Confining the equilibrium size of ²Σg⁺ in three electrons on charges 1, 1/2, 1/2 and 1 (line)

Three electrons move in the continuum around fixed point charges: X(1), X(2), X(3) and X(4) lie on a line in that order, with spacing R. In atomic units Ĥ = h₁ + h₂ + h₃ + 1/r₁₂ + 1/r₁₃ + 1/r₂₃ + C/R, with h = −∇²/2 − 1/r_X(1) − (1/2)/r_X(2) − (1/2)/r_X(3) − 1/r_X(4). Here C/R is the centres' exact repulsion, so C is (1/4)/1 + 2·(1/2)/1 + 2·(1/2)/2 + 1/3 ≈ 2.083. The point group is D∞h, of whose rotations about the z axis only multiples of 45° are used to sort the states. E(R) is the lowest level in ²Σg⁺ (totally symmetric). Where is its minimum, with the shape held fixed?

Bounds are rounded outwards (lower ones down, upper ones up), C is rounded down in the bound for small R, and each chord's constant term comes from its rounded slope. Gaps and percentages come from the printed numbers, and the gaps are rounded up.

At each size, h is replaced by certified lower bounds on its levels, and 1/r₁₂ by the smaller (Q r₁₂ Q)⁻¹ on a set Q of orbital pairs. That is Bazley's lower bound on E, and it also gives a ρ below the next level. A normalized ψ of K correlated Gaussians gives the upper bound λ, with residual r = (Ĥ − λ)ψ. For a shift c that makes Ĥ + c positive, (Ĥ − E)(Ĥ − ρ)/(Ĥ + c) ≥ 0. This weighted form of Temple's inequality puts E within the gap μ(ρ + c)/(ρ − λ) of λ, for a certified μ ≥ ⟨r|(Ĥ + c)⁻¹|r⟩, rounded up far enough to cover the rounding of λ. An uncertified scan with a small basis locates the well and guides the choice of sizes. At R = 2.25, where ρ = −1.233 and c = 4.855:

K | λ | weighted gap
16 | −1.251 | 0.0184·3.622/0.018 ≤ 3.703
32 | −1.259 | 0.00657·3.622/0.026 ≤ 0.916
64 | −1.261 | 0.00205·3.622/0.028 ≤ 0.266
128 | −1.2622 | 0.000490·3.622/0.0292 ≤ 0.0608
256 | −1.2624 | 0.000109·3.622/0.0294 ≤ 0.0135

The well's lowest upper bound is U = −1.2624, at R = 2.25. Other sizes, each with its own c, can do with fewer Gaussians where they lie well above that:

R | Bazley | ρ | K | λ | weighted gap | best lower bound L | seconds
0.5 | −0.2113 | −0.212 | 16 | −0.109 | no bound | −0.2113 | 14
1.1 | −1.0659 | −1.067 | 64 | −1.001 | no bound | −1.0659 | 17
1.7 | −1.2582 | −1.136 | 256 | −1.23512 | 0.000119·3.689/0.09912 ≤ 0.00443 | −1.23955 | 260
2.25 | −1.2797 | −1.233 | 256 | −1.2624 | 0.000109·3.622/0.0294 ≤ 0.0135 | −1.2759 | 270
3.2 | −1.2495 | −1.169 | 256 | −1.24062 | 7.79×10⁻⁵·3.78/0.07162 ≤ 0.00412 | −1.24474 | 230
4.2 | −1.2206 | −1.171 | 128 | −1.2150 | 0.000283·3.873/0.0440 ≤ 0.0250 | −1.2206 | 62
6.2 | −1.1926 | −1.157 | 32 | −1.1837 | 0.00139·3.987/0.0267 ≤ 0.2076 | −1.1926 | 16

Scaling lengths by R turns R²Ĥ into a kinetic energy plus R times a fixed potential, so R²E is concave and lies above its chords. Between sizes a and b, R²(E − U) is therefore at least its own chord less |U|(R − a)(b − R). Give each size with L > U the reach w = R√((L − U)/|U|), rounded down. By Cauchy–Schwarz, E stays above U between two sizes whose reaches add up to more than the step between them:

R | L − U | w | w + next w, against the step
0.5 | 1.0511 | 0.456 | 0.889 > 0.6
1.1 | 0.1965 | 0.433 | 0.661 > 0.6
1.7 | 0.02285 | 0.228 | —
2.25 | −0.0135 | no reach | —
3.2 | 0.01766 | 0.378 | 1.142 > 1
4.2 | 0.0418 | 0.764 | 2.214 > 2
6.2 | 0.0698 | 1.45 | —

For small R, uniting the centres and dropping the electrons' repulsion (each at least a 1s level, charge 3) gives E ≥ −13.5 + 2.0833/R, which is at least 7.33 up to R = 0.1. Its reach there is 0.26, and 0.716 > 0.4 joins it to R = 0.5. Over R ≤ 6.2, then, E is lowest between R = 1.7 and 3.2 (±31%), which proves a local minimum. The chords there, rounded down to R²E ≥ 5.3102 − 5.2309R and 8.4308 − 6.6178R, keep E above −1.289 and −1.299, so that minimum is in [−1.299, −1.2624]. Reaching R = 6.2 from there costs at least 0.0698. The minimum is between 0.1374 and 0.174 below separated centres with one 1s electron on a charge 1, one 1s electron on another charge 1 and one 1s electron on a charge 1/2 (−1/2 − 1/2 − 1/8 = −1.125), a depth known to ±12%. Other ways of breaking up, or of changing shape, may lie lower.